Raising a lower bound for paired electrons, a few operators at a time: 4 electrons in 4 orbitals of nitrous oxide with its N1–N2–O angle at 165°

Nitrous oxide (N₂O, SMILES [N-]=[N+]=O, with its heavy atoms numbered from the left), with its N1–N2–O angle set to 165°. It lies in the xy plane. Bond lengths in Å: N1–N2 1.11; N2–O 1.15. We keep 4 electrons in 4 localized RHF/cc-pVDZ orbitals, and freeze the other 18. Filled in the mean field: 1 = π(N1–N2), 2 = πz(N1–N2). Empty: 3 = πz*(N1–N2–O), 4 = π*(N1–N2–O).

We keep only the states in which every orbital is empty or holds a pair (seniority zero), so that each orbital is a pseudospin. Let b_p remove the pair from orbital p, and n_p = b_p†b_p. Operators on different orbitals commute, b_p b_p = 0 and b_p b_p† = 1 − n_p. Then H = Σ ε_p n_p + Σ_(p<q) [V_pq n_p n_q + K_pq (b_p†b_q + b_q†b_p)], where ε is the energy of a pair, V the repulsion of two pairs and K the exchange integral. It is defined by these rounded values, in millihartree, and any others are zero.
ε1 = −4049, ε2 = −4038, ε3 = −2904, ε4 = −2841
V12 = 2109, V13 = 2025, V14 = 1922, V23 = 1895, V24 = 2045, V34 = 2061
K12 = 24, K13 = 16, K14 = 150, K23 = 155, K24 = 16, K34 = 21

E₀ is the lowest energy of this H for 2 pairs. Leaving out states can only raise the energy, so a lower bound for this H is not one for the whole active space. ⟨H⟩ is linear in the moments, the expectation values of normal-ordered products. As H is real, we can take the state to be real, so that a product and its adjoint have the same moment. Minimizing ⟨H⟩ over all values of the moments that meet a chosen set of necessary conditions is a semidefinite program, and gives a lower bound (the moment or sum-of-squares hierarchy, or bootstrap).

The conditions that we impose are:
- Products of occupations have the moments of some probability distribution over determinants with 2 pairs. Any other moment has the box bounds ±0.5.
- The square O†O has ⟨O†O⟩ ≥ 0 for every real combination O of the operators in a chosen basis, so that their moment matrix ⟨A†B⟩ is positive semidefinite. The basis can hold products of b, b† and n on up to two orbitals. The matrix has a block for each change in the number of pairs: b (with nb), b† (with nb†), b†b (with 1, n and nn), bb and b†b†. A moment enters the program when it first appears in H or in a condition, so a larger basis can bring new unknowns. So we test a candidate on the known part of its matrix, leaving out the operators whose products with it are new moments.

This H is small enough to diagonalize, so we do that first. To make a trial state, we take the main kets of the exact lowest state, and optimize and round their amplitudes. This trial state, which we don't normalize, gives an upper bound. Its kets list the orbitals that hold a pair.
ψ = 100|1 2⟩ − 14|1 3⟩ − 13|2 4⟩ + 2|3 4⟩
Its energy is U ≈ −6019.677, and its correlation energy, counted from its first ket, is 42. The orbitals hold 1.97, 1.96, 0.04 and 0.03 electrons. By the gap we mean U minus the lower bound, and by a gain or loss a rise or fall of the lower bound. We also use E₀ to judge our progress and decide when to stop.

We start with an empty basis. The bound is then −6360.

At each step we look for single operators or small groups that would rule out the current minimizer, and shortlist them, mainly by cheap estimates that use ψ. We try each candidate by solving again, and keep the one that raises the bound most per operator. Those that we show or work through are picked afterwards: the winner, and a sample that favours large gains and violations. Choices are made before rounding, and ties or very near ties are broken arbitrarily. Gains, losses and computed bounds follow from the rounded gaps, so a very small gain or loss shows as zero. Moments, matrix entries, weights and other diagnostics are each rounded from unrounded values, so they can disagree in the last digits, or show as zero when small. Numbers are computed in floating point unless they are called proved. Proved bounds are rounded outwards, and the windows between them come from the printed numbers, as do percentages. By the minimizer we mean the optimal moments, taken near their analytic centre if they aren't unique.

The dual solution is a certificate: it writes ⟨H⟩ as the bound plus nonnegative terms, such as weighted squares. A term's slack is its value in ψ, so the slacks add up to the gap and show where the bound, or ψ, falls short. In a tight certificate, an operator's square can therefore have a large weight only if the operator nearly annihilates ψ. A certificate's split into squares isn't unique, so squares that we quote in different places can come from different splits.

Step 1. The gap is 340. We try 22 candidates, and show 9.
Terms with most slack, taking at most one from each block: 310(0.5 + ⟨b2†b3⟩) has 112; 300(0.5 + ⟨b1†b4⟩) has 112.
(a) The minimizer has ⟨b1†b2⟩ = −0.5 (0.00 in ψ; coefficient 48 in ⟨H⟩, counting every term with this moment), ⟨b1†b3⟩ = −0.5 (0.00 in ψ; coefficient 32 in ⟨H⟩), ⟨b2†b3⟩ = −0.5 (−0.14 in ψ; coefficient 310 in ⟨H⟩), ⟨n1⟩ = 1, ⟨n2⟩ = 1 and ⟨n3⟩ = 0. For O = b1† + b2† + 0.6 b3†,
⟨O†O⟩ = [1 − ⟨n1⟩] + [1 − ⟨n2⟩] + 0.36[1 − ⟨n3⟩] + 2⟨b1†b2⟩ + 1.2⟨b1†b3⟩ + 1.2⟨b2†b3⟩ = 0.00 + 0.00 + 0.36 − 1.00 − 0.60 − 0.60 = −1.84, against 0.22 in ψ.
Adding b1†, b2† and b3† would constrain ⟨b2†b3⟩, ⟨b1†b2⟩ and ⟨b1†b3⟩, whose box-bound terms have slack 112 + 24 + 16 = 152. They gain 171.
(b) For O = b3 + 0.4 b2,
⟨O†O⟩ = ⟨n3⟩ + 0.16⟨n2⟩ + 0.8⟨b2†b3⟩ = 0.00 + 0.16 − 0.40 = −0.24, against 0.066 in ψ.
Adding b2 and b3 would constrain ⟨b2†b3⟩, whose box-bound term has slack 112. They gain 129.
(c) The minimizer has ⟨n2n3⟩ = 0. For O = b2†b3 + 0.4 n2,
⟨O†O⟩ = [⟨n3⟩ − ⟨n2n3⟩] + 0.16⟨n2⟩ + 0.8⟨b2†b3⟩ = 0.00 + 0.16 − 0.40 = −0.24, against 0.066 in ψ.
Adding n2 and b2†b3 would constrain ⟨b2†b3⟩, whose box-bound term has slack 112. They gain 132.
Gains from other candidates: the constant and b2†b3 → 132; b3 and b4 → 21; b1† and n1b2† → 24; b2† and n2b1† → 24; b2† and n2b3† → 131; b3† and n3b2† → 132.
We keep n2 and b2†b3. To see why b2†b3 and n2 go together, note that b2†b3|1 3⟩ = n2|1 2⟩. These kets have amplitudes −14 and 100 in ψ, so they cancel in b2†b3 + 0.14 n2. Its square averages to less than 0.00001 in ψ, against 0.019 for b2†b3 alone. The new certificate has n2 in the square of b2†b3 + 0.14 n2, with weight 1072, and its cross terms with n2 supply all of the coefficient 310 of ⟨b2†b3⟩ in ⟨H⟩.

Step 2. The gap is 207.7. We try 22 candidates, and show 10.
Terms with most slack: 300(0.5 + ⟨b1†b4⟩) has 112; 48(0.5 + ⟨b1†b2⟩) has 24.
(a) The minimizer has ⟨b1†b4⟩ = −0.5 (−0.13 in ψ; coefficient 300 in ⟨H⟩), ⟨n1⟩ = 1, ⟨n4⟩ = 0 and ⟨n1n4⟩ = 0. For O = b1†b4 + 0.4 n1,
⟨O†O⟩ = [⟨n4⟩ − ⟨n1n4⟩] + 0.16⟨n1⟩ + 0.8⟨b1†b4⟩ = 0.00 + 0.16 − 0.40 = −0.24, against 0.072 in ψ.
Adding n1 and b1†b4 would bring in the new moments ⟨n1b2†b3⟩, ⟨n2b1†b4⟩ and ⟨b1†b3†b2b4⟩, and constrain ⟨b1†b4⟩, whose box-bound term has slack 112. They gain 130.6, though neither helps alone.
(b) The minimizer has ⟨b3†b4⟩ = −0.5 (0.00 in ψ; coefficient 42 in ⟨H⟩), ⟨b1†b3⟩ = −0.5 (0.00 in ψ; coefficient 32 in ⟨H⟩) and ⟨n3⟩ = 0.02. For O = b3 + b4 + 0.6 b1,
⟨O†O⟩ = ⟨n3⟩ + ⟨n4⟩ + 0.36⟨n1⟩ + 2⟨b3†b4⟩ + 1.2⟨b1†b3⟩ + 1.2⟨b1†b4⟩ = 0.02 + 0.00 + 0.36 − 1.00 − 0.60 − 0.60 = −1.82, against 0.24 in ψ.
Adding b1, b3 and b4 would constrain ⟨b1†b4⟩, ⟨b3†b4⟩ and ⟨b1†b3⟩, whose box-bound terms have slack 112 + 21 + 16 = 149. They gain 161.4.
Gains from other candidates: the constant and b1†b4 → 130.3; b4†b1 and n4 → 128.6; b1†, b2† and b4† → 162.2; b1† and b4† → 125.8; b1† and n1b2† → 24.0; b1† and n1b4† → 126.4; b4† and n4b1† → 130.6; n1b4† and n4b1† → 130.6.
We keep n1 and b1†b4. Note that b1†b4|2 4⟩ = n1|1 2⟩. These kets have amplitudes −13 and 100 in ψ, so they cancel in b1†b4 + 0.13 n1. Its square averages to less than 0.00001 in ψ, against 0.017 for b1†b4 alone. The new certificate has n1 in the square of b1†b4 + 0.13 n1, with weight 1163, and its cross terms with n1 supply all of the coefficient 300 of ⟨b1†b4⟩ in ⟨H⟩.

Step 3. The gap is 77.1. We try 22 candidates, and show 9.
Terms with most slack: 48(0.5 + ⟨b1†b2⟩) has 24; 42(0.5 + ⟨b3†b4⟩) has 21.
(a) The minimizer has ⟨b1†b2⟩ = −0.5 (0.00 in ψ; coefficient 48 in ⟨H⟩), ⟨b1†b3⟩ = −0.5 (0.00 in ψ; coefficient 32 in ⟨H⟩), ⟨n1⟩ = 0.98, ⟨n2⟩ = 0.98, ⟨n1n3⟩ = 0.02 and ⟨n1b2†b3⟩ = −0.14. For O = b1† + 0.9 b2† + 0.4 n1b3†,
⟨O†O⟩ = [1 − ⟨n1⟩] + 0.81[1 − ⟨n2⟩] + 0.16[⟨n1⟩ − ⟨n1n3⟩] + 1.8⟨b1†b2⟩ + 0.8⟨b1†b3⟩ + 0.72⟨n1b2†b3⟩ = 0.02 + 0.02 + 0.15 − 0.90 − 0.40 − 0.10 = −1.21, against 0.09 in ψ.
Adding b1†, b2† and n1b3† would constrain ⟨b1†b2⟩ and ⟨b1†b3⟩, whose box-bound terms have slack 24 + 16 = 40. They gain 36.8.
(b) The minimizer has ⟨n1n2⟩ = 0.96. For O = b2†b1 + 0.4 n2,
⟨O†O⟩ = [⟨n1⟩ − ⟨n1n2⟩] + 0.16⟨n2⟩ + 0.8⟨b1†b2⟩ = 0.02 + 0.16 − 0.40 = −0.22, against 0.18 in ψ.
Adding b2†b1 would bring in the new moment ⟨n2b1†b3⟩, and constrain ⟨b1†b2⟩ and ⟨b1†b3⟩, whose box-bound terms have slack 24 + 16 = 40. It gains 22.8.
(c) For O = b1†b2 + 0.8 n1 − 0.5 n2,
⟨O†O⟩ = [⟨n2⟩ − ⟨n1n2⟩] + 0.64⟨n1⟩ + 0.25⟨n2⟩ + 1.6⟨b1†b2⟩ − 0.8⟨n1n2⟩ = 0.02 + 0.63 + 0.25 − 0.80 − 0.77 = −0.67, against 0.12 in ψ.
Adding b1†b2 would bring in the new moment ⟨n1b2†b4⟩, and constrain ⟨b1†b2⟩ and ⟨b2†b4⟩, whose box-bound terms have slack 24 + 16 = 40. It gains 22.9.
Gains from other candidates: b1†b3 → 14.3; b2†b4 → 14.4; b4†b3 and n4 → 20.3; b1, b3 and b4 → 33.1; b2, b3 and b4 → 33.6; b1†, b2† and b3† → 36.7.
We keep b1†b2. The new certificate has b1†b2 in the square of b1†b2 + 0.74 n1 − 0.66 n2 + 0.49 b1†b4, with weight 32, and its cross terms with b1†b2 supply all of the coefficient 48 of ⟨b1†b2⟩ in ⟨H⟩.

In tables, O combines the new operators, and perhaps some already in the basis, so that its square has a negative average at the minimizer.

Step 4. The gap is 54.2. We try 22 candidates, and show 10.
Terms with most slack: 42(0.5 + ⟨b3†b4⟩) has 21; 32(0.5 + ⟨b1†b3⟩) has 16.
The off-diagonal moments that lower the minimizer's energy most, relative to ψ, are ⟨b3†b4⟩ = −0.5 (0.00 in ψ; coefficient 42 in ⟨H⟩), ⟨b1†b3⟩ = −0.5 (0.00 in ψ; coefficient 32 in ⟨H⟩), ⟨b2†b4⟩ = −0.50 (0.00 in ψ; coefficient 32 in ⟨H⟩) and ⟨b2†b3⟩ = −0.143 (−0.138 in ψ; coefficient 310 in ⟨H⟩).
The minimizer has ⟨b3†b4⟩ = −0.5 (0.00 in ψ; coefficient 42 in ⟨H⟩), ⟨n3⟩ = 0.02, ⟨n4⟩ = 0.02 and ⟨n3n4⟩ = 0. For O = b4†b3 + n4,
⟨O†O⟩ = [⟨n3⟩ − ⟨n3n4⟩] + ⟨n4⟩ + 2⟨b3†b4⟩ = 0.02 + 0.02 − 1.00 = −0.96, against 0.04 in ψ.
Adding b4†b3 and n4 would bring in 5 new moments, and constrain ⟨b3†b4⟩, whose box-bound term has slack 21. They gain 21.2, and separately they gain 0.0 and 0.0.
Other candidates:
add | O | ⟨O†O⟩ | in ψ | gain
1, b3†b1, b4†b3 | b4†b3 + 0.2 b3†b1 + 0.5 | −0.29 | 0.31 | 33.0
1, b3†b4 | b3†b4 + 0.4 | −0.22 | 0.18 | 20.5
b1†b3 | b1†b3 + 0.4 n1 | −0.24 | 0.16 | 15.1
b2†b4 | b2†b4 + 0.4 n1 | −0.24 | 0.16 | 15.2
n3, b3†b4 | n3 + b3†b4 | −1.0 | 0.04 | 20.2
b4†b2 | n1 − 0.9 n2 + 0.5 b4†b2 | −0.21 | 0.28 | 13.2
b2, b3, b4 | b4 + 0.9 b3 + 0.4 b2 | −1.2 | 0.09 | 33.3
b3, b4, n1b2 | b4 + 0.9 b3 + 0.4 n1b2 | −1.2 | 0.09 | 33.5
n3b4†, n4b3† | n3b4† + n4b3† | −1.0 | 0.04 | 20.2
We keep b2†b4.

Step 5. The gap is 39.0. We try 22 candidates, and show 8.
Terms with most slack: 42(0.5 + ⟨n2b3†b4⟩) has 21; 32(0.5 + ⟨b1†b3⟩) has 16.
(a) The minimizer has ⟨n2b3†b4⟩ = −0.5 (0.00 in ψ; coefficient 0 in ⟨H⟩), ⟨n4⟩ = 0.02, ⟨n2n3⟩ = 0 and ⟨n3n4⟩ = 0.01. For O = b3†b4 + n2n3,
⟨O†O⟩ = [⟨n4⟩ − ⟨n3n4⟩] + ⟨n2n3⟩ + 2⟨n2b3†b4⟩ = 0.01 + 0.00 − 1.00 = −0.99, against 0.02 in ψ.
Adding b3†b4 and n2n3 would bring in 6 new moments, and constrain ⟨n2b3†b4⟩, whose box-bound term has slack 21.0. They gain 21.0, and separately they gain 20.8 and 0.0.
(b) The minimizer has ⟨n2⟩ = 0.98 and ⟨n3⟩ = 0.02. For O = b4†b3 + 0.4 n2,
⟨O†O⟩ = [⟨n3⟩ − ⟨n3n4⟩] + 0.16⟨n2⟩ + 0.8⟨n2b3†b4⟩ = 0.01 + 0.16 − 0.40 = −0.23, against 0.18 in ψ.
Adding b4†b3 would bring in the new moments ⟨n1b3†b4⟩ and ⟨n3b2†b4⟩, and constrain ⟨n2b3†b4⟩, whose box-bound term has slack 21.0. It gains 21.9.
(c) For O = b3†b4 + 0.4 n2,
⟨O†O⟩ = [⟨n4⟩ − ⟨n3n4⟩] + 0.16⟨n2⟩ + 0.8⟨n2b3†b4⟩ = 0.01 + 0.16 − 0.40 = −0.23, against 0.17 in ψ.
Adding b3†b4 would bring in 4 new moments, and constrain ⟨n2b3†b4⟩, whose box-bound term has slack 21.0. It gains 20.8.
Gains from other candidates: b4†b2 → 1.5; b4†b3 and n2n4 → 22.0; b1, b3 and n2b4 → 33.6; b3 and n2b4 → 20.4; b2b3 and b2b4 → 21.0.
We keep b4†b3.

Step 6. The gap is 17.06. We try 22 candidates, and show 7.
Terms with most slack: 32(0.5 + ⟨b1†b3⟩) has 16.0.
Off the diagonal, the energy is lowered most by ⟨b1†b3⟩ = −0.5 (0.00 in ψ; coefficient 32 in ⟨H⟩), ⟨b2†b3⟩ = −0.143 (−0.138 in ψ; coefficient 310 in ⟨H⟩), ⟨b1†b2⟩ = −0.015 (0.000 in ψ; coefficient 48 in ⟨H⟩) and ⟨b2†b4⟩ = −0.022 (0.000 in ψ; coefficient 32 in ⟨H⟩).
add | O | ⟨O†O⟩ | in ψ | gain
1, b3†b1 | n1 − 0.5 b3†b1 − 1.1 | −0.28 | 0.27 | 12.60
b1†b3 | b1†b3 + 0.4 n1 | −0.24 | 0.16 | 15.45
b3†b1, n3 | n3 + 0.4 b3†b1 | −0.23 | 0.17 | 12.30
b1, b3 | b3 + 0.4 b1 | −0.22 | 0.18 | 11.18
b1†, n1b3†, n3b1† | b1† + n3b1† + 0.7 n1b3† | −0.91 | 0.49 | 15.03
b3†, n3b1† | n3b1† + 0.4 b3† | −0.24 | 0.16 | 15.02
n1b3†, n3b1† | n3b1† + 0.4 n1b3† | −0.25 | 0.15 | 15.03
We keep b1†b3.

Step 7. The gap is 1.605. We try 24 candidates, and show 9.
(a) The minimizer has ⟨n1b3†b4⟩ = −0.011 (0.000 in ψ; coefficient 0 in ⟨H⟩), ⟨n1b2†b4⟩ = −0.031 (0.000 in ψ; coefficient 0 in ⟨H⟩), ⟨n1n2⟩ = 0.96, ⟨n1n3⟩ = 0.020, ⟨n1n4⟩ = 0 and ⟨n1b2†b3⟩ = −0.14. For O = n1b3 + n1b4 + 0.2 n1b2,
⟨O†O⟩ = ⟨n1n3⟩ + ⟨n1n4⟩ + 0.04⟨n1n2⟩ + 2⟨n1b3†b4⟩ + 0.4⟨n1b2†b3⟩ + 0.4⟨n1b2†b4⟩ = 0.020 + 0.000 + 0.038 − 0.022 − 0.056 − 0.012 = −0.032, against 0.0035 in ψ.
Adding n1b2, n1b3 and n1b4 gains 1.032.
(b) The minimizer has ⟨n4b1†b2⟩ = 0.004 (0.000 in ψ; coefficient 0 in ⟨H⟩), ⟨n2⟩ = 0.979, ⟨n3⟩ = 0.022, ⟨n1n2⟩ = 0.963, ⟨n3n4⟩ = 0.001 and ⟨b1†b3†b2b4⟩ = 0.018. For O = n1n4 + 0.7 b4†b3 − 0.6 b1†b2,
⟨O†O⟩ = ⟨n1n4⟩ + 0.49[⟨n3⟩ − ⟨n3n4⟩] + 0.36[⟨n2⟩ − ⟨n1n2⟩] + 1.4⟨n1b3†b4⟩ − 1.2⟨n4b1†b2⟩ − 0.84⟨b1†b3†b2b4⟩ = 0.0000 + 0.0103 + 0.0058 − 0.0154 − 0.0048 − 0.0151 = −0.0192, against 0.0004 in ψ.
Adding n1n4 would bring in the new moments ⟨n4b1†b3⟩ and ⟨n1n4b2†b3⟩. It gains 0.916.
Gains from other candidates: the constant → 0.354; b2†b1 → 0.112; b4†b2 → 0.655; n1n3 → 0.405; n2n4 → 0.103; b1b2, b1b3 and b1b4 → 1.032; b1†b3†, b2†b3† and b3†b4† → 0.907.
We keep n1n4.

Step 8. The gap is 0.689. We try 23 candidates, and show 8.
(a) The minimizer has ⟨n3b1†b2⟩ = 0.004 (0.000 in ψ; coefficient 0 in ⟨H⟩) and ⟨b1†b3†b2b4⟩ = 0.0180 (0.0176 in ψ; coefficient 0 in ⟨H⟩). For A = b1†b2, B = b4†b3 and C = n1n3,
⟨A†A⟩ = ⟨n2⟩ − ⟨n1n2⟩ = 0.01617
⟨A†B⟩ = ⟨b1†b3†b2b4⟩ = 0.01799, ⟨B†B⟩ = ⟨n3⟩ − ⟨n3n4⟩ = 0.02027
⟨A†C⟩ = ⟨n3b1†b2⟩ = 0.0041, ⟨B†C⟩ = 0, ⟨C†C⟩ = ⟨n1n3⟩ = 0.020
So O = A − 0.9B − 0.2C has ⟨O†O⟩ = −0.00063, against 0.00077 in ψ.
Adding n1n3 would bring in the new moment ⟨n1n3b2†b4⟩. It gains 0.327.
(b) The minimizer has ⟨n2b1†b3⟩ = −0.028 (0.000 in ψ; coefficient 0 in ⟨H⟩) and ⟨b1†b3⟩ = −0.028 (0.000 in ψ; coefficient 32 in ⟨H⟩). For A = b1†b2, B = b4†b3, C = b3†b2 and D = b4†b1,
⟨A†A⟩ = ⟨n2⟩ − ⟨n1n2⟩ = 0.01617
⟨A†B⟩ = ⟨b1†b3†b2b4⟩ = 0.01799, ⟨B†B⟩ = ⟨n3⟩ − ⟨n3n4⟩ = 0.0203
⟨A†C⟩ = ⟨n2b1†b3⟩ = −0.028, ⟨B†C⟩ = 0, ⟨C†C⟩ = ⟨n2⟩ − ⟨n2n3⟩ = 0.98
⟨A†D⟩ = 0, ⟨B†D⟩ = ⟨b1†b3⟩ − ⟨n4b1†b3⟩ = −0.028, ⟨C†D⟩ = ⟨b1†b3†b2b4⟩ = 0.02, ⟨D†D⟩ = ⟨n1⟩ − ⟨n1n4⟩ = 0.98
So O = A − 0.9B + 0.03C − 0.03D has ⟨O†O⟩ = −0.0012, against 0.0018 in ψ.
Adding b3†b2 and b4†b1 would bring in the new moment ⟨b1†b2†b3b4⟩. They gain 0.456, and separately they gain 0.286 and 0.219.
Gains from other candidates: b3†b2 → 0.286; n3 → 0.319; n3, b4†b2 and n4 → 0.458; n4 → 0.220; n1b2 and n1b3 → 0.127; b1†b3†, b2†b3† and b3†b4† → 0.449.
We keep n1n3.

With 10 operators added, the bound is −6020.039 and the gap is 0.362. We stop here, because little is left to gain in this way.

Gains from completing one block: b†b → 0.131; b → 0.131; b† → 0.131; bb → 0.030; b†b† → 0.131.
Putting every allowed operator into the basis would leave a gap of 0.231.

For a proof in whole numbers, we take the conditions that we chose, and leave out operators or split blocks wherever that loses little. We then search for whole numbers near their sum-of-squares certificate for 10⟨H⟩, by lattice reduction and simulated annealing. Each Gram matrix Z below is given by its lower triangle. It is positive semidefinite, since in Gaussian elimination every pivot is positive, and so Σ Z_AB ⟨A†B⟩ ≥ 0.

n1n4: 12516
b1†b4: −8171 9126
b2†b3: 0 2135 8811
b1†b3: 0 54 479 4996
b1†b2: −1051 169 0 518 2586
b4†b3: 155 401 0 240 −2135 1907
b2†b4: −807 1051 156 0 −121 147 293
n1: −1391 1500 518 160 240 −101 169 273
n2: 316 0 1032 0 −207 156 −9 0 148
n1n3: 352 −240 −323 −188 −479 377 0 −89 8 108
Pivots: 12516, 3792, 7609, 4969, 2364, 6.2, 121, 2.2, 0.01, 0.47

Subtract the averages of all these from 10⟨H⟩. For example, these coefficients of 10⟨H⟩ split as follows:
⟨b1†b2⟩: 480 = 480 (b†b)
⟨b1†b3⟩: 320 = 320 (b†b)
⟨b1†b4⟩: 3000 = 3000 (b†b)
⟨b2†b3⟩: 3100 = 3100 (b†b)
⟨b2†b4⟩: 320 = 320 (b†b)
⟨b3†b4⟩: 420 = 420 (b†b)
The part of the remainder that has only occupations is −40763⟨n1⟩ − 43114⟨n2⟩ − 44754⟨n3⟩ − 37829⟨n4⟩ + 23676⟨n1n2⟩ + 25316⟨n1n3⟩ + 18612⟨n1n4⟩ + 27761⟨n2n3⟩ + 20743⟨n2n4⟩ + 22517⟨n3n4⟩ − 16⟨n1n2n3⟩ − 632⟨n1n2n4⟩ − 704⟨n1n3n4⟩.
Its values on determinants are −60201 on n1n2, −60201 on n1n3, −60200 on n2n4, −60107 on n2n3, −60066 on n3n4 and −59980 on n1n4.
Every other moment cancels.
So E₀ ≥ −60201/10. The computed bound was −6020.039, so this shorter proof gives up 0.061.

With the trial state, we have proved −6020.100 ≤ E₀ ≤ −6019.676, a window of 0.424, or 1.0% of ψ's correlation energy. Our earlier diagonalization gave E₀ ≈ −6019.908, so the lower bound is off by 0.192 and the upper by 0.232.